Positive kernels for the spin-1 chain with XX couplings 2/(r(r + 1))

Each site n ∈ ℤ has a spin Sₙ of length 1 (ħ = 1), and

H = Σₙ Σᵣ J(r) (SˣₙSˣₙ₊ᵣ + SʸₙSʸₙ₊ᵣ),

with J(r) = 2/(r(r + 1)) for every r ≥ 1. Bound the ground-state energy per site, e, with no cut-off on the range.

Bounds are rounded outwards (lower ones down, upper ones up), and each term of a lower bound is rounded down. Gaps and percentages come from the printed numbers.

For a block of ℓ adjacent spins with total spin T, let Q(ℓ) = (Tˣ)² + (Tʸ)² ≥ 0. Summed over positions, it holds each pair at distance r < ℓ with weight 2(ℓ − r), and each [(Sˣₙ)² + (Sʸₙ)²] with weight ℓ. Since J = 1, 1/3, 1/6, 1/10, 1/15, 1/21, … is convex, the numbers a(ℓ) = [J(ℓ − 1) − 2J(ℓ) + J(ℓ + 1)]/2 are positive: a(4) = 1/60, a(5) = 1/140, a(6) = 1/280, a(7) = 1/504, …. Per site, the sum of a(ℓ)Q(ℓ) over ℓ ≥ 4 is ½G(0) [(Sˣₙ)² + (Sʸₙ)²] + Σᵣ G(r) [SˣₙSˣₙ₊ᵣ + SʸₙSʸₙ₊ᵣ], where G equals J for r ≥ 3 and continues inwards along a straight line, G(2) = 7/30, G(1) = 3/10 and G(0) = 11/30. G is called a positive kernel because this operator is nonnegative.

Taking that operator out of H leaves J − G = 7/10 at r = 1 and 1/10 at r = 2, and the self-energy −(11/60) [(Sˣₙ)² + (Sʸₙ)²]. This is the sum of the translates of

K = (7/20) (Sˣ₁Sˣ₂ + Sʸ₁Sʸ₂ + Sˣ₂Sˣ₃ + Sʸ₂Sʸ₃) + (1/10) (Sˣ₁Sˣ₃ + Sʸ₁Sʸ₃) − (11/180) [(Sˣ₁)² + (Sʸ₁)² + (Sˣ₂)² + (Sʸ₂)² + (Sˣ₃)² + (Sʸ₃)²],

and so at least K's lowest level per site. The sectors of K begin at −1.0354 for total Sᶻ = 0 (7 states), −0.967 for ±1 (6), −0.692 for ±2 (3) and −11/60 ≈ −0.183 for ±3 (1). So e ≥ −1.0354.

A matrix-product state of bond dimension 24, with blocks of over 49 spins bounded piecewise by Cauchy–Schwarz, gives e ≤ −0.907. It has ⟨Q(4)⟩ = 1.26, ⟨Q(5)⟩ = 2.03, ⟨Q(6)⟩ = 1.66, ⟨Q(7)⟩ = 2.33 and ⟨Q(12)⟩ = 2.79. Its Σ a(ℓ)⟨Q(ℓ)⟩ over 4 ≤ ℓ ≤ 49 is 0.057, which is 44% of the gap from −0.907 down to −1.0354.

Using only blocks with ℓ ≥ 6 gives G(0), …, G(4) ≈ 0.1619, 0.1429, 0.1238, 0.1048, 0.0857, so J − G ≈ 0.8571, 0.2095, 0.0619, 0.0143. Sharing each remaining term unevenly among its copies on five spins gives

K = 0.22 (Sˣ₁Sˣ₂ + Sʸ₁Sʸ₂) + 0.20855 (Sˣ₂Sˣ₃ + Sʸ₂Sʸ₃) + 0.20855 (Sˣ₃Sˣ₄ + Sʸ₃Sʸ₄) + 0.22 (Sˣ₄Sˣ₅ + Sʸ₄Sʸ₅) + 0.13 (Sˣ₁Sˣ₃ + Sʸ₁Sʸ₃) − 0.0505 (Sˣ₂Sˣ₄ + Sʸ₂Sʸ₄) + 0.13 (Sˣ₃Sˣ₅ + Sʸ₃Sʸ₅) + 0.03095 (Sˣ₁Sˣ₄ + Sʸ₁Sʸ₄) + 0.03095 (Sˣ₂Sˣ₅ + Sʸ₂Sʸ₅) + 0.0143 (Sˣ₁Sˣ₅ + Sʸ₁Sʸ₅) + 0.04 [(Sˣ₁)² + (Sʸ₁)²] − 0.13 [(Sˣ₂)² + (Sʸ₂)²] + 0.099 [(Sˣ₃)² + (Sʸ₃)²] − 0.13 [(Sˣ₄)² + (Sʸ₄)²] + 0.04 [(Sˣ₅)² + (Sʸ₅)²].

The lowest sectors of K begin at −0.95121 for total Sᶻ = 0, −0.948 for ±1, −0.904 for ±2 and −0.772 for ±3. So e ≥ −0.9513 − 0.0003 (rounding of the couplings) = −0.9516.

Below, couplings that fit in a cluster are bounded by minimizing over density matrices with equal left and right marginals. The longer ones are each set to their least value, about −1.414 J(r), or absorbed in a kernel that equals J at those distances. It is the straight line, or an optimized one that may hold any squares of weighted sums of 25 adjacent spins. A gap is the distance to −0.907 as a fraction of |e| ≈ 0.907.

spins | ΣJ beyond the cluster | bond by bond | gap | straight line | gap | optimized | gap | its time
3 | 0.67 | −1.832 | 102% | −1.015 | 12% | −0.985 | 8.6% | 0.1 s
4 | 0.50 | −1.745 | 92% | −0.987 | 8.8% | −0.971 | 7.1% | 0.2 s
5 | 0.40 | −1.474 | 63% | −0.951 | 4.9% | −0.940 | 3.6% | 0.6 s

Altogether −0.940 ≤ e ≤ −0.907. The lower bound comes from the table's optimized entry for five spins, by a separate certificate that is not printed. On five spins the optimized kernel leaves a gap of 0.033, 17 times smaller than the 0.567 from bounding far bonds one by one. The kernels there, and the uncertified means of SˣₙSˣₙ₊ᵣ + SʸₙSʸₙ₊ᵣ, are:

r | J | straight-line G | optimized G | mean with the optimized G | in the trial state
0 | – | 0.162 | 0.110 | – | –
1 | 1.0 | 0.143 | 0.090 | −1.139 | −1.102
2 | 0.33 | 0.124 | 0.076 | 0.913 | 0.811
3 | 0.17 | 0.105 | 0.069 | −0.906 | −0.700
4 | 0.10 | 0.086 | 0.067 | 1.056 | 0.619